How heavy must a charge −1/2 be to bind to a one-electron ion of nuclear charge 0.8?

In atomic units and in the continuum, two distinguishable particles around a fixed centre 3 have H = p₁²/2 + p₂²/(2m) − 0.8/r₁₃ − 0.4/r₂₃ + 1/(2r₁₂). Bound m*, the infimum of the masses m for which H has a level below its continuum.

Final and intermediate bounds are rounded outwards (lower ones down, upper ones up), with their coefficients rounded in the safe direction. Gaps come from the printed bounds.

1. Projection. For m ≤ 3 the threshold is −0.32, and states with particle 1 outside e^(−0.8r) have at least −0.08 − 0.08m ≥ −0.32. With P the projector on that orbital, 1/r₁₂ ≥ P/√(r² + 2.17²), where r = r₂₃, by Cauchy–Schwarz and ⟨r₁₃²⟩ = 75/16 ≤ 2.17². So nothing binds unless particle 2 binds in −W, with rW = (1/2)(0.8 − u/√(1 + u²)) and u = r/2.17. W is positive only for u < 4/3.

2. Hardy. Nothing binds if r²W ≤ 1/(8m). The slope of u²/√(1 + u²) is u(u² + 2)/(1 + u²)^(3/2), which rises until u = √2 and then stays above 1. The maximum of 0.8u − u²/√(1 + u²) lies at or below u = 0.50, since 0.50·2.25/1.25^(3/2) ≥ 0.8. There it equals u²/(1 + u²)^(3/2), which increases up to √2. So it's at most 0.50²/1.25^(3/2) ≤ 0.179, and m* ≥ 1/(8·(1/2)·2.17·0.179) ≥ 0.643.

3. Bargmann. Binding needs 2m∫rW₊dr > 1. The integral is (1/2)·2.17·[0.8u − √(1 + u²)] between 0 and 4/3, or 0.434, so m* ≥ 1/(2·0.434) = 250/217 ≥ 1.152.

4. Glaser, Grosse, Martin and Thirring. Binding needs 6m²∫r³W₊²dr ≥ 1. Here ∫u(0.8 − u/√(1 + u²))₊²du = 0.82·(4/3)² − 0.8·((4/3)·(5/3) − ln(3)) − ln(5/3) ≤ 0.0481, so m* ≥ 1/((1/2)·2.17·√(6·0.0481)) ≥ 1.715.

5. Binding at m = 3. The two atoms now lie at −0.32 and −0.24, and E is the bottom of H's spectrum. Any state's mean energy bounds E from above. Put r₁₂ = x + y, r₁₃ = x + z, r₂₃ = y + z, with volume r₁₂r₁₃r₂₃ dx dy dz. For the weight exp(−αx − βy − γz), let Π = αβγ. In units of 1/Π³, the overlap (the integral of 1) is 2(α + β + γ)(αβ + αγ + βγ) − 4Π, and the integral of 1/r₁₂ is 2α²β² + (α + β + γ)Π. By parts, ψ = e^(−F) has ⟨p²⟩ = ⟨∇²F⟩/2. Between two exponentials with exponents a, b and a′, b′ at a particle, its p² gives (a + b)(a′ + b′) − (ab′ + a′b)(1 − cos θ), with θ the angle there, and the integral of 1 − cos θ₁ is 4α²(β + γ). Take ψ = φ + 0.4χ, with φ = exp(r₁₂ − 4r₁₃ − 10r₂₃) and χ = exp(r₁₂ − 7r₁₃ − 4r₂₃).
φ² has (α, β, γ) = (6, 18, 28), Π = 3024 and overlap 2·52·780 − 4·3024 = 69024. 1/r₁₂ gives 2·108² + 157248 = 180576, 1/r₁₃ gives 2·168² + 157248 = 213696 and 1/r₂₃ gives 2·504² + 157248 = 665280.
Then p₁² gives −180576 + 4·213696 = 674208 and p₂² gives −180576 + 10·665280 = 6472224. The kinetic energy is (1/2)·674208 + (1/6)·6472224 = 1415808 and the net attraction is −(1/2)·180576 + 0.8·213696 + 0.4·665280 = 346780.8.
φχ has (α, β, γ) = (9, 12, 25), Π = 2700 and overlap 2·46·633 − 4·2700 = 47436. 1/r₁₂ gives 2·108² + 124200 = 147528, 1/r₁₃ gives 2·225² + 124200 = 225450 and 1/r₂₃ gives 2·300² + 124200 = 304200. The three 1 − cos θ give 11988, 19584 and 52500.
Then p₁² gives 18·47436 + 11·11988 = 985716 and p₂² gives 27·47436 + 14·19584 = 1554948. The kinetic energy is (1/2)·985716 + (1/6)·1554948 = 752016 and the net attraction is −(1/2)·147528 + 0.8·225450 + 0.4·304200 = 228276.
χ² has (α, β, γ) = (12, 6, 22), Π = 1584 and overlap 2·40·468 − 4·1584 = 31104. 1/r₁₂ gives 2·72² + 63360 = 73728, 1/r₁₃ gives 2·264² + 63360 = 202752 and 1/r₂₃ gives 2·132² + 63360 = 98208.
Then p₁² gives −73728 + 7·202752 = 1345536 and p₂² gives −73728 + 4·98208 = 319104. The kinetic energy is (1/2)·1345536 + (1/6)·319104 = 725952 and the net attraction is −(1/2)·73728 + 0.8·202752 + 0.4·98208 = 164620.8.
Relative to φ², the other two have the weights 0.8·(28/25)³ = 1.1239424 and 0.16·(21/11)³ ≈ 1.1132682. The sums are about 156966.4 for the norm, 3069210 for the kinetic energy and 786617.0 for the attraction.
Multiplying the exponents by λ gives ⟨H⟩ ≤ 19.5533λ² − 5.01137λ. At λ ≈ 0.1281, E ≤ −5.01137²/(4·19.5533) ≤ −0.32109. That is below −0.32.

Result: 1.715 ≤ m* ≤ 3. Relative to the mass at which the two atoms are degenerate, 4, the gaps are 58.9% (Hardy), 46.2% (Bargmann) and 32.1% (squared potential).

Second case. Two distinguishable particles around a fixed centre 3 have H = p₁²/2 + p₂²/(2m) − 0.8/r₁₃ − 0.48/r₂₃ + 0.6/r₁₂.

1. Projection. For m ≤ 25/12 the threshold is −0.32, and states with particle 1 outside e^(−0.8r) have at least −0.08 − 0.1152m ≥ −0.32. With P the projector on that orbital, 1/r₁₂ ≥ P/√(r² + 2.17²), where r = r₂₃, by Cauchy–Schwarz and ⟨r₁₃²⟩ = 75/16 ≤ 2.17². So nothing binds unless particle 2 binds in −W, with rW = 0.6(0.8 − u/√(1 + u²)) and u = r/2.17. W is positive only for u < 4/3.

2. Hardy. Nothing binds if r²W ≤ 1/(8m). The maximum of 0.8u − u²/√(1 + u²) lies at or below u = 0.50, since 0.50·2.25/1.25^(3/2) ≥ 0.8. There it equals u²/(1 + u²)^(3/2), which increases up to √2. So it's at most 0.50²/1.25^(3/2) ≤ 0.179, and m* ≥ 1/(8·0.6·2.17·0.179) ≥ 0.536.

3. Bargmann. Binding needs 2m∫rW₊dr > 1. The integral is 0.6·2.17·[0.8u − √(1 + u²)] between 0 and 4/3, or 0.5208, so m* ≥ 1/(2·0.5208) = 625/651 ≥ 0.960.

4. Glaser, Grosse, Martin and Thirring. Binding needs 6m²∫r³W₊²dr ≥ 1. Here ∫u(0.8 − u/√(1 + u²))₊²du = 0.82·(4/3)² − 0.8·((4/3)·(5/3) − ln(3)) − ln(5/3) ≤ 0.0481, so m* ≥ 1/(0.6·2.17·√(6·0.0481)) ≥ 1.429.

5. Binding at m = 2.4. The two atoms now lie at −0.32 and −0.27648, and E is the bottom of H's spectrum. Take ψ = φ + 2χ/3, with φ = exp(r₁₂ − 3r₁₃ − 8r₂₃) and χ = exp(r₁₂ − 6r₁₃ − 4r₂₃).
φ² has (α, β, γ) = (4, 14, 22), Π = 1232 and overlap 2·40·452 − 4·1232 = 31232. 1/r₁₂ gives 2·56² + 49280 = 55552, 1/r₁₃ gives 2·88² + 49280 = 64768 and 1/r₂₃ gives 2·308² + 49280 = 239008.
Then p₁² gives −55552 + 3·64768 = 138752 and p₂² gives −55552 + 8·239008 = 1856512. The kinetic energy is (1/2)·138752 + (5/24)·1856512 = 1368448/3 and the net attraction is −0.6·55552 + 0.8·64768 + 0.48·239008 = 133207.04.
φχ has (α, β, γ) = (7, 10, 21), Π = 1470 and overlap 2·38·427 − 4·1470 = 26572. 1/r₁₂ gives 2·70² + 55860 = 65660, 1/r₁₃ gives 2·147² + 55860 = 99078 and 1/r₂₃ gives 2·210² + 55860 = 144060. The three 1 − cos θ give 6076, 11200 and 29988.
Then p₁² gives 10·26572 + 9·6076 = 320404 and p₂² gives 21·26572 + 12·11200 = 692412. The kinetic energy is (1/2)·320404 + (5/24)·692412 = 608909/2 and the net attraction is −0.6·65660 + 0.8·99078 + 0.48·144060 = 109015.2.
χ² has (α, β, γ) = (10, 6, 20), Π = 1200 and overlap 2·36·380 − 4·1200 = 22560. 1/r₁₂ gives 2·60² + 43200 = 50400, 1/r₁₃ gives 2·200² + 43200 = 123200 and 1/r₂₃ gives 2·120² + 43200 = 72000.
Then p₁² gives −50400 + 6·123200 = 688800 and p₂² gives −50400 + 4·72000 = 237600. The kinetic energy is (1/2)·688800 + (5/24)·237600 = 393900 and the net attraction is −0.6·50400 + 0.8·123200 + 0.48·72000 = 102880.
Relative to φ², the other two have the weights (4/3)·(88/105)³ ≈ 0.7849082 and (4/9)·(77/75)³ ≈ 0.4809566. The sums are about 62939.0 for the norm, 884567 for the kinetic energy and 268255 for the attraction.
Multiplying the exponents by λ gives ⟨H⟩ ≤ 14.0544λ² − 4.26214λ. At λ ≈ 0.1516, E ≤ −4.26214²/(4·14.0544) ≤ −0.32313. That is below −0.32.

Result: 1.429 ≤ m* ≤ 2.4. Relative to the mass at which the two atoms are degenerate, 25/9, the gaps are 67.1% (Hardy), 51.8% (Bargmann) and 35.0% (squared potential).